The scattering parameter of the Woods–Saxon potential of radius 1 in the d wave, bounded by its Born series

In the continuum in three dimensions, H = −∇² + g v(r) (ħ = 1, mass ½), with v(r) = 1/(1 + e^(r − 1)). At zero energy and ℓ = 2 the radial function R approaches r² − a/r³. How tightly do N Born terms confine a at g = −7.5 and g = 200, and what changes with ℓ = 3?

Bounds are rounded outwards (lower ones down, upper ones up), as is the limit on the eigenvalues x, but coefficients in formulas go to the nearest. Percentages, except shares of μ, come from the printed numbers.

In the Born series a = m₀g − m₁g² + m₂g³ − …, each order inserts v and the zero-energy Green function min(r, s)²/(5 max(r, s)³) once more. Piecewise Taylor polynomials enclose these nested integrals in 0.6 s:

m₀ = ∫ r⁶ v dr/5 ≈ 384.1243
m₁ ≈ 13.04074, m₂ ≈ 1.062102, m₃ ≈ 0.1103013, m₄ ≈ 0.01253781, m₅ ≈ 0.001480795, m₆ ≈ 0.0001779648

These are moments of a positive measure μ on the eigenvalues x of the Birman–Schwinger kernel K = √v (−∇²)⁻¹ √v, and a = ∫ g dμ/(1 + gx). Here Tr K ≈ 0.36126 and Tr K³ ≈ 0.0021283, which exceeds each x³, so 0 < x < 1/7.7. For g > −7.7, Jensen's inequality for dμ shows that 384.124g/(1 + 0.0339493g) is below a for repulsion and above it for attraction. For x dμ it gives a ≤ 384.124g − 13.0407g²/(1 + 0.0814449g). For (1 − 7.7x)dμ, whose mean is (m₁ − 7.7m₂)/(m₀ − 7.7m₁) ≈ 0.0171391, it gives a ≥ 326.845g/(1 + 0.0171391g) + 57.2795g/(1 + 10g/77). With m₀m₂ − m₁² ≈ 237.92, m₀m₃ − m₁m₂ ≈ 28.519 and m₁m₃ − m₂² ≈ 0.31035, the two-point Gauss rule sharpens the first formula to (384.124g + 33.0035g²)/(1 + 0.119868g + 0.00130444g²). Decimals are shown rounded, while these formulas, the Born sums and the bounds use unrounded ones. The tables use such rules for N moments, fixing nodes at the ends of the range as needed (Radau, Lobatto), and gaps are relative to a as found by direct integration.

At g = −7.5 the sector has no bound state, since 7.5 < 7.7:
N | Born sum | lower | upper | gap
1 | −2881 | −110916 | −2880 | 1390%
2 | −3614 | −31123 | −3865 | 351%
3 | −4063 | −19353 | −4765 | 188%
4 | −4412 | −15855 | −5875 | 129%
5 | −4709 | −14098 | −6956 | 92%
6 | −4973 | −12534 | −7561 | 64%
7 | −5210 | −10418 | −7730 | 35%
Direct integration (uncertified) gives −7765, so the four-term sum misses by 43% and the Gauss rule by 24%.

At g = 200 the series diverges, its radius being below m₀/m₁ ≈ 29.46:
N | Born sum | lower | upper | gap
1 | 76820 | 2848 | 76825 | 274%
2 | −444800 | 9862 | 57487 | 177%
3 | 8052000 | 15187 | 46654 | 117%
4 | −1.684×10⁸ | 18106 | 38281 | 75%
5 | 3.844×10⁹ | 20791 | 34357 | 50%
6 | −9.093×10¹⁰ | 23369 | 32506 | 34%
7 | 2.187×10¹² | 23975 | 29374 | 20%
Direct integration (uncertified) gives 26956, so the upper bound has 56% of the slack at N = 4.

With ℓ = 3, R approaches r³ − a/r⁴:
m₀ = ∫ r⁸ v dr/7 ≈ 15579.15
m₁ ≈ 122.4070, m₂ ≈ 3.896574, m₃ ≈ 0.1898173
Now Tr K ≈ 0.25804 and Tr K² ≈ 0.0079808, so 0 < x < 1/11.1. For g > −11.1, 15156.9g/(1 + 0.00556629g) + 422.236g/(1 + 10g/111) ≤ a ≤ 15579.2g − 122.407g²/(1 + 0.0318329g). At g = −7.5 that is −128394 ≤ a ≤ −125888, around the integrated −126480, a gap of 2.0% instead of 188%. The Gauss rule (15579.2g + 722.699g²)/(1 + 0.0542459g + 0.000176101g²) gives a ≤ −126341. Numerically, the largest x is 1/14.51 instead of 1/8.187, and its share of μ 2.5% instead of 14%.